20 particles with the Coulomb repulsion 1/r in a periodic 3D cell

20 identical classical particles lie in a periodic cell of volume 20, which is a cube. They and their images interact by v(r) = 1/r, in a uniform neutralizing background. Enclose e₀, the least value of the energy per particle e.

Bounds are rounded outwards (lower ones down, upper ones up). Gaps come from the printed bounds.

The edges are 2.714, 2.714, 2.714, and the wave exp(2πik·x) with indices (n₁ n₂ n₃) has k² = q/7.368, where q = n₁² + n₂² + n₃². Take Ewald's split v = s + w with s = erfc(√π r)/r, and let a hat denote the Fourier transform. Then e = b + ½ Σ s(r) + ½ Σ m ŵ(k). The first sum is over a particle's partners and images, averaged over particles, and the second over k ≠ 0, with m = |Σ exp(2πik·x)|²/400. The constant is b = [−ŝ(0) − w(0)]/2 = −1.5. Both sums are nonnegative, and a particle's own images give 1.12×10⁻¹¹, so e₀ ≥ −1.5000.

A Bravais lattice fits if its reciprocal basis has integer indices with determinant ±20. The best found are:
basis | q | first three r (partners) | ½ Σ s | ½ Σ m ŵ | e, at most
(1 −2 −2) (2 −2 1) (2 2 1) | 9, 9, 9 | 1.094 (8), 1.214 (4), 1.357 (2) | 0.0267 | 0.0293 | −1.4440
(2 0 −2) (0 2 −2) (1 1 3) | 8, 8, 11 | 0.94 (2), 1.152 (6), 1.273 (6) | 0.03313 | 0.03503 | −1.4318
(0 2 2) (2 2 0) (1 −2 2) | 8, 8, 9 | 0.94 (2), 1.119 (4), 1.152 (2) | 0.0342 | 0.0363 | −1.4295
(1 2 −1) (2 −1 −2) (1 0 3) | 6, 9, 10 | 0.96 (2), 1.016 (2), 1.103 (2) | 0.03710 | 0.04454 | −1.4183
None of 304 numerical descents beats the first.

Following Delsarte and Yudin, move a function g(x) = Σ g_k cos(2πk·x)/20 from the first sum to the second. Both stay nonnegative if g lies below s summed over images and g_k ≥ −ŵ(k), and the bound rises by [g₀ − g(0)]/2. Linear programs find g, and Taylor bounds on boxes prove the inequality. Gaps are relative to the 0.0560 between b and the upper bound. Unused waves have g_k = 0, so their ½ Σ m ŵ is dropped, which is listed for the best trial on the same scale. The relaxed (dual) optimum can give an unused wave an impossible m ≤ −0.002, and the first with k² < 5.5 is named.
q up to | waves | lower bound | gap | dropped | violated | seconds
2 | 18 | −1.4961 | 93% | 52% | m(1 1 1) = −0.60 | 0.2
5 | 56 | −1.4774 | 60% | 52% | m(2 1 1) = −0.064 | 0.2
9 | 122 | −1.4593 | 27% | 12% | m(3 2 1) = −0.053 | 0.3
18 | 340 | −1.4469 | 5.2% | under 0.1% | m(3 3 1) = −0.051 | 0.6
27 | 618 | −1.4467 | 4.8% | under 0.1% | m(4 3 3) = −0.019 | 0.9
36 | 924 | −1.4466 | 4.6% | under 0.1% | – | 1.4
So −1.4466 ≤ e₀ ≤ −1.4440.

Some waves of the best certificate, with m averaged over those related by symmetry (uncertified; 0 means zero within the solvers' tolerance):
indices | number | q | k | ŵ | ŵ + g_k | m, relaxed | m, trial
(1 0 0) | 6 | 1 | 0.368 | 1.53 | 1.55 | 0 | 0
(1 1 0) | 12 | 2 | 0.521 | 0.500 | 0.496 | 0 | 0
(1 1 1) | 8 | 3 | 0.638 | 0.218 | 0.204 | 0 | 0
(2 0 0) | 6 | 4 | 0.737 | 0.107 | 0.0892 | 0 | 0
(2 1 0) | 24 | 5 | 0.824 | 0.0556 | 0.0397 | 0 | 0
(2 1 1) | 24 | 6 | 0.902 | 0.0303 | 0.0149 | 0 | 0
(2 2 0) | 12 | 8 | 1.042 | 0.00968 | 0 | 0.0036 | 0
(2 2 1) | 24 | 9 | 1.105 | 0.00562 | 0 | 0.26 | 0.33
(3 0 0) | 6 | 9 | 1.105 | 0.00562 | 0 | 0.032 | 0
(3 1 0) | 24 | 10 | 1.165 | 0.00330 | 0 | 0.20 | 0.17
(3 1 1) | 24 | 11 | 1.222 | 0.00196 | 0 | 0.071 | 0
(2 2 2) | 8 | 12 | 1.276 | 0.00117 | 0 | 0.032 | 0
(4 0 0) | 6 | 16 | 1.474 | 0.000160 | 0.00053 | 0 | 0.33
Over all waves, and from unrounded values, the trial's ½ Σ (ŵ + g_k) m is 21% of the gap, with 21% from (4 0 0), and its pairs' s − g is the rest.

The infinite bcc crystal has e = −1.4442. That lies within the enclosure, so no frustration is proved.